Ground state of 4 logarithmic charges on the interval (−1, 2) beside 3 fixed charges

4 classical unit charges move on the interval (−1, 2), with the pair energy −ln|x − x′|. Each also has the energy U(x) = −(1/2) ln|x + 1| − (3/2) ln|x| − 3 ln|x − 2|, from a charge 1/2 fixed at −1, a charge 3/2 fixed at 0 and a charge 3 fixed at 2. Find the lowest energy E₀, and how many charges lie on each side of 0.

Bounds, including the cost of any other n, are rounded outwards (lower ones down, upper ones up). Gaps come from the printed bounds.

With the order fixed, and the number n of charges left of 0, every term is convex, so the energy lies above its tangent plane and a stationary point is that sector's minimum. Following Stieltjes, let y = Π(x − x_i). The force on x_i from the other mobile charges is y″/(2y′), and must equal U′ = −(1/2)/(x + 1) − (3/2)/x − 3/(x − 2). So (x³ − x² − 2x)y″ + (10x² + x − 6)y′ vanishes at all 4 zeros of y, and is a multiple of y. The leading power fixes the factor as 52x + λ, with λ still free.

Moving 52xy to the left leaves a tridiagonal eigenvalue problem for λ:
1 ↦ −52x
x ↦ −42x² + x − 6
x² ↦ −30x³ − 16x
x³ ↦ −16x⁴ − 3x³ − 30x²
x⁴ ↦ −8x⁴ − 48x³
The leading minors of λ minus this matrix, by the three-term recursion, are
λ
λ² − λ − 312
λ³ − λ² − 984λ
λ⁴ + 2λ³ − 1887λ² − 2052λ + 280800
λ⁵ + 10λ⁴ − 2639λ³ − 16380λ² + 1020096λ + 2246400

The last has 5 real roots. Each gives a y with a different n, as isolating its zeros in interval arithmetic shows, so every sector is covered. Σx and E use the unrounded zeros.
λ | Σx | zeros | n | E, at least
−48.814 | −2.551 | −0.96, −0.799, −0.542, −0.25 | 4 | 0.9973
−23.899 | −0.994 | −0.948, −0.738, −0.402, 1.094 | 3 | −3.2601
−2.154 | 0.365 | −0.93, −0.637, 0.669, 1.263 | 2 | −4.281335
19.871 | 1.742 | −0.889, 0.391, 0.87, 1.37 | 1 | −2.2549
44.995 | 3.312 | 0.241, 0.595, 1.02, 1.456 | 0 | 3.2793
Each sector attains its E, so −4.281335 ≤ E₀ ≤ −4.281334, with n = 2. Any other n costs at least 1.0 more. For n = 2, y ≈ x⁴ − 0.3654x³ − 1.590x² + 0.1795x + 0.5000.

Cluster bounds, for comparison. Averaging over all subsets of m charges, E is 12/(m(m − 1)) times the mean energy of a subset in the weaker field tU, with t = (m − 1)/3. The same equation gives a subset's minimum. The last column is the gap per pair, relative to the unit coupling.
m | t | best positions | minimum | factor | lower bound | gap
2 | 1/3 | −0.883, 1.062 | −1.39097 | 6 | −8.346 | 68%
3 | 2/3 | −0.931, −0.537, 1.087 | −2.57374 | 2 | −5.148 | 14%